A ground-state bootstrap for a spin-½ chain with XXZ, ZXX and Z terms

Each site n ∈ ℤ has a spin ½, with Pauli matrices Xₙ, Yₙ, Zₙ, and

H = Σₙ [−XₙXₙ₊₁Zₙ₊₂ − ZₙXₙ₊₁Xₙ₊₂ − Zₙ].

Without a trial state, bound ⟨ZₙZₙ₊₂⟩ and the energy per site, e, in every translation-invariant ground state.

Bounds are rounded outwards (lower ones down, upper ones up). Widths and percentages come from the printed bounds.

A ground state is stationary and no local operator A can lower its energy, so ⟨[H, A]⟩ = 0 and ⟨A†[H, A]⟩ ≥ 0. Here

[H, Xₙ] = 2i(−Yₙ − Xₙ₋₂Xₙ₋₁Yₙ − YₙXₙ₊₁Xₙ₊₂),
[H, Yₙ] = 2i(Xₙ + Xₙ₋₂Xₙ₋₁Xₙ − Zₙ₋₂Xₙ₋₁Zₙ − Xₙ₋₁ZₙZₙ₊₁ − Zₙ₋₁ZₙXₙ₊₁ + XₙXₙ₊₁Xₙ₊₂ − ZₙXₙ₊₁Zₙ₊₂),
[H, Zₙ] = 2i(Zₙ₋₂Xₙ₋₁Yₙ + Xₙ₋₁YₙZₙ₊₁ + Zₙ₋₁YₙXₙ₊₁ + YₙXₙ₊₁Zₙ₊₂).

A semidefinite program over locally translation-invariant density matrices on four spins gives only ⟨ZₙZₙ₊₂⟩ ≥ −1. Each line adds one equation, or the real part of one inequality, rescaled and with its strings translated to the origin. It was picked for its gain and brevity, from up to 12 violated ones tried at that step. Its value at the previous optimum and the program's new bound follow.
- A = Z₁X₂ + iZ₁Y₂: ⟨Z₁ − X₁X₂ + X₁X₂Z₃ + 3Z₁X₂X₃ − Z₁X₂X₃Z₄⟩ ≥ 1 (was 0.00), and now ⟨ZₙZₙ₊₂⟩ ≥ −0.947.
- A = Y₁X₂: ⟨X₁X₂ − Y₁Y₂ − Z₁Z₂ + X₁X₃ − Z₁Z₃ + X₁X₂X₃X₄ − Y₁Y₂X₃X₄ − Z₁X₂Z₃X₄⟩ = 0 (was 3.61), and now ⟨ZₙZₙ₊₂⟩ ≥ −0.865.
- A = 2X₁ + iY₁ + iY₁Z₂: ⟨Z₁ − 3X₁X₂ + Z₁Z₂ + 5X₁X₂Z₃ + 4Z₁X₂X₃ − 2X₁X₂Z₄ + X₁X₂Z₃Z₄ + Z₁X₂X₃Z₄⟩ ≥ 2 (was 0.93), and now ⟨ZₙZₙ₊₂⟩ ≥ −0.829.
- A = X₁X₂ − Y₁Y₂ + Z₁Z₂: ⟨4Z₁ + 3X₁X₂Z₃ − 2X₁Z₂X₃ + 3Z₁X₂X₃ + X₁X₂Z₄ + Z₁X₂X₄ + X₁X₃Z₄ + Z₁X₃X₄⟩ ≥ 0 (was −0.49), and now ⟨ZₙZₙ₊₂⟩ ≥ −0.825.

Starting afresh from ⟨ZₙZₙ₊₂⟩ ≤ 1:
- A = X₁ + iY₁: ⟨Z₁ − 2X₁X₂ + 2X₁X₂Z₃ + 2Z₁X₂X₃⟩ ≥ 1 (was 0.00), and still ⟨ZₙZₙ₊₂⟩ ≤ 1.
- A = Y₁X₂: ⟨X₁X₂ − Y₁Y₂ − Z₁Z₂ + X₁X₃ − Z₁Z₃ + X₁X₂X₃X₄ − Y₁Y₂X₃X₄ − Z₁X₂Z₃X₄⟩ = 0 (was −2.00), and now ⟨ZₙZₙ₊₂⟩ ≤ 0.897.
- A = X₁X₂ + Y₁Y₂ − Z₁Z₂: ⟨3X₁X₂Z₃ + 2X₁Z₂X₃ + 3Z₁X₂X₃ − X₁X₂Z₄ + Z₁X₂X₄ + X₁X₃Z₄ − Z₁X₃X₄⟩ ≥ 0 (was −1.57), and now ⟨ZₙZₙ₊₂⟩ ≤ 0.864.
- A = 2Z₁ + Z₂ − 2iX₁Y₂: ⟨13X₁X₂Z₃ + 4X₁Z₂X₃ − 2Y₁Y₂Z₃ + 9Z₁X₂X₃ − 2Z₁Y₂Y₃ − 8Z₁Z₂Z₃ − 2X₁X₃Z₄⟩ ≥ 0 (was −1.92), and now ⟨ZₙZₙ₊₂⟩ ≤ 0.855.

Starting afresh from e ≤ 1.733:
- A = 2X₁X₂ + 2iX₁Y₂ − Y₁Y₂: ⟨13Z₁ − 10X₁X₂ − 6Z₁Z₂ + 13X₁X₂Z₃ + 9Z₁X₂X₃ + 2X₁X₂Z₄ + 2Z₁X₃X₄ − 4X₁X₂Z₃Z₄ − 2Z₁X₂X₃Z₄ − 2Z₁Z₂X₃X₄⟩ ≥ 6 (was −32.52), and now e ≤ 0.341.
- A = Y₂ + Z₁Y₂: ⟨Z₁ + X₁X₂ + Z₁Z₂ + 2X₁X₂Z₃ + 3Z₁X₂X₃ + Z₁X₂X₃Z₄ + Z₁Z₂X₃X₄⟩ ≥ 0 (was −2.39), and now e ≤ 0.119.
- A = X₁X₂ − iX₁Y₂ + 2Y₁Y₂: ⟨2Z₁ − Z₁Z₂ + 7X₁X₂Z₃ + 6Z₁X₂X₃ − 2X₁X₂Z₄ − 2Z₁X₃X₄ + X₁X₂Z₃Z₄ − 2Z₁X₂X₃Z₄ − 2Z₁Z₂X₃X₄⟩ ≥ 1 (was −2.43), and now e ≤ 0.041.

The state may be averaged over complex conjugation and over the Pauli strings that commute with H, which settles many equations. With the remaining ones that fit the window (for single strings A within it), and the inequalities of all A on k adjacent spins, the bounds are as follows. Widths are those of e, relative to the estimate |e| ≈ 1.59201 from the trial state below.

spins | k | equations | ⟨ZₙZₙ₊₂⟩ | e | width / |e| | time
3 | 1 | 0 | −0.968 to 1 | −2.155 to 0.001 | 135% | 0.06 s
4 | 2 | 2 | −0.653 to 0.754 | −1.733 to −0.127 | 101% | 0.09 s
5 | 3 | 10 | −0.266 to 0.533 | −1.600 to −0.675 | 58% | 0.5 s
6 | 3 | 46 | −0.183 to 0.529 | −1.5985 to −0.772 | 52% | 6 s

A matrix-product state of bond dimension 32 has ⟨ZₙZₙ₊₂⟩ = 0.5085 and proves e ≤ −1.59201. On six spins:

conditions | ⟨ZₙZₙ₊₂⟩
equations only | −0.796 to 1
equations, k = 1 | −0.617 to 0.717
equations, k = 2 | −0.504 to 0.625
equations, k = 3 | −0.183 to 0.529
e ≤ −1.59201 only | 0.417 to 0.585
equations, k = 3, e ≤ −1.59201 | 0.482 to 0.517

The interval from commutators, of width 0.712, is 4.2 times wider than the one from the trial energy, of width 0.168. On six spins positivity alone gives e ≥ −1.5985, and commutators add nothing to these digits. Without a trial state, the best bounds are −0.183 ≤ ⟨ZₙZₙ₊₂⟩ ≤ 0.529 and −1.5985 ≤ e ≤ −0.772. They come from the first table's row for six spins. The programs' certificates are not printed.